The third electron miniband of a nonpolar ZnO/MgZnO superlattice with six layers in 9.8 nm

At zero in-plane momentum, an electron's envelope u(z) has H = −(d/dz) p (d/dz) + V, with p = (38.1/m) meV nm² for a relative mass m. These model layers repeat without end:

layer | material | d (nm) | V (meV) | m
1 | Mg0.3Zn0.7O | 0.5 | 420 | 0.3
2 | ZnO | 2 | 0 | 0.24
3 | Mg0.3Zn0.7O | 0.8 | 420 | 0.3
4 | ZnO | 3 | 0 | 0.24
5 | Mg0.3Zn0.7O | 0.5 | 420 | 0.3
6 | ZnO | 3 | 0 | 0.24

Enclose miniband 3 for all Bloch vectors, in meV.

All bounds are rounded outwards (lower ones down, upper ones up). Widths, gaps and percentages come from the printed bounds.

A free (Neumann) cut lets u jump, so it can only lower the levels. A hard (Dirichlet) one forces u = 0, and can only raise them. Neither leaves any dependence on the Bloch vector. Cutting all six interfaces leaves boxes with levels V + p(jπ/d)², from j = 0 if free and j = 1 if hard. Here p ≈ 127.0, 158.75, 127.0, 158.75, 127.0, 158.75 and pπ²/d² ≈ 5014, 391.7, 1958, 174.1, 5014, 174.1. Rounded outwards, the free levels start 0, 0, 0, 174 and the hard ones 175, 175, 392, 697.

Cutting through the middles of layers 1, 3 and 5 leaves three wells.

between layers | lowest free levels ≥ | lowest hard levels ≤
1 and 3 | 80.8, 402.7 | 212.8, 859.7
3 and 5 | 51.9, 240.3 | 113.5, 455.9
5 and 1 | 45.5, 230.3 | 122.1, 489.8

Sorted, these put miniband 3 in [80.8, 212.8] and miniband 4 above 230.3, which proves a gap between them.

Each level is certified by a count. A layer's solution with end values u and w gives ⟨H − E⟩ = a(u² + w²) − 2buw, where q = √(|E − V|/p), a = pq cot qd and b = pq/sin qd (hyperbolic if E < V). Adding these forms gives an exact Schur complement, a cyclic matrix in which neighbouring interfaces couple by −b (the last by +b if u is antiperiodic). So the levels below E number Σ ⌊qd/π⌋, over layers with E > V, plus that matrix's negative pivots (Wittrick–Williams).

By Floquet theory the bottom of miniband 3 is the third periodic level. At E = 133.2, with p and q unrounded in the later columns:

layer | E − V | q | qd | a | b
1 | −286.8 | 1.5028 | 0.751 | 300.09 | 231.59
2 | 133.2 | 0.9160 | 1.832 | −38.87 | 150.52
3 | −286.8 | 1.5028 | 1.202 | 228.75 | 126.10
4 | 133.2 | 0.9160 | 2.748 | −350.18 | 379.17
5 | −286.8 | 1.5028 | 0.751 | 300.09 | 231.59
6 | 133.2 | 0.9160 | 2.748 | −350.18 | 379.17

From the interface before layer 1, the diagonal is −50.09, 261.22, 189.88, −121.43, −50.09, −50.09 and the corner entry −379.17. These rounded entries have pivots −50.1, 1332, 173, −213, 624, 1.2, of the same signs as the exact ones, so the count is 0 + 2 = 2 and the bottom is above 133.2.

The top of miniband 3 is the third antiperiodic level. At E = 154.1:

layer | E − V | q | qd | a | b
1 | −265.9 | 1.4470 | 0.723 | 296.84 | 233.12
2 | 154.1 | 0.9852 | 1.970 | −66.07 | 169.79
3 | −265.9 | 1.4470 | 1.158 | 224.04 | 128.15
4 | 154.1 | 0.9852 | 2.956 | −831.84 | 846.42
5 | −265.9 | 1.4470 | 0.723 | 296.84 | 233.12
6 | 154.1 | 0.9852 | 2.956 | −831.84 | 846.42

From the interface before layer 1, the diagonal is −535.00, 230.77, 157.97, −607.80, −535.00, −535.00 and the corner entry 846.42. These rounded entries have pivots −535, 332, 71.2, −838, 320, −3.8, of the same signs as the exact ones, so the count is 0 + 3 = 3 and the top is below 154.1.

Bisecting on the same count gives the levels for each choice of cut:

cut at | bottom ≥ | top ≤ | excess over the last row's width | time
every interface | 0 | 392 | 1788% | –
every barrier | 80.8 | 212.8 | 536% | 0.4 s
middle of layer 1 only | 106.0 | 174.2 | 229% | 72 ms on average
middle of layer 2 only | 132 | 262 | 526% | –
middle of layer 3 only | 122.5 | 163.8 | 99% | –
middle of layer 4 only | 97 | 259 | 680% | –
middle of layer 5 only | 131.9 | 154.9 | 11% | –
middle of layer 6 only | 103 | 256 | 637% | –
no cut | 133.27 | 154.03 | – | 76 ms

The free cut in layer 1 loses about 27 at the bottom. Adding γu² just after it and subtracting γu² just before it changes nothing in the uncut crystal, but makes the bound 125.86 at γ = 110, 133.26 at γ = 220 and 122.01 at γ = 450 meV nm. These γ are chosen from the uncut crystal's edge state, as about half, once and twice its p(du/dz)/u ≈ 224 there.

With no cut, the bottom is also at most 133.28 and the top at least 154.02, so the width lies in [20.74, 20.76]. Miniband 2 ends in [95.19, 95.20], so the gap below lies in [38.07, 38.09]. Miniband 4 starts in [262.12, 262.13], so the gap above lies in [108.09, 108.11].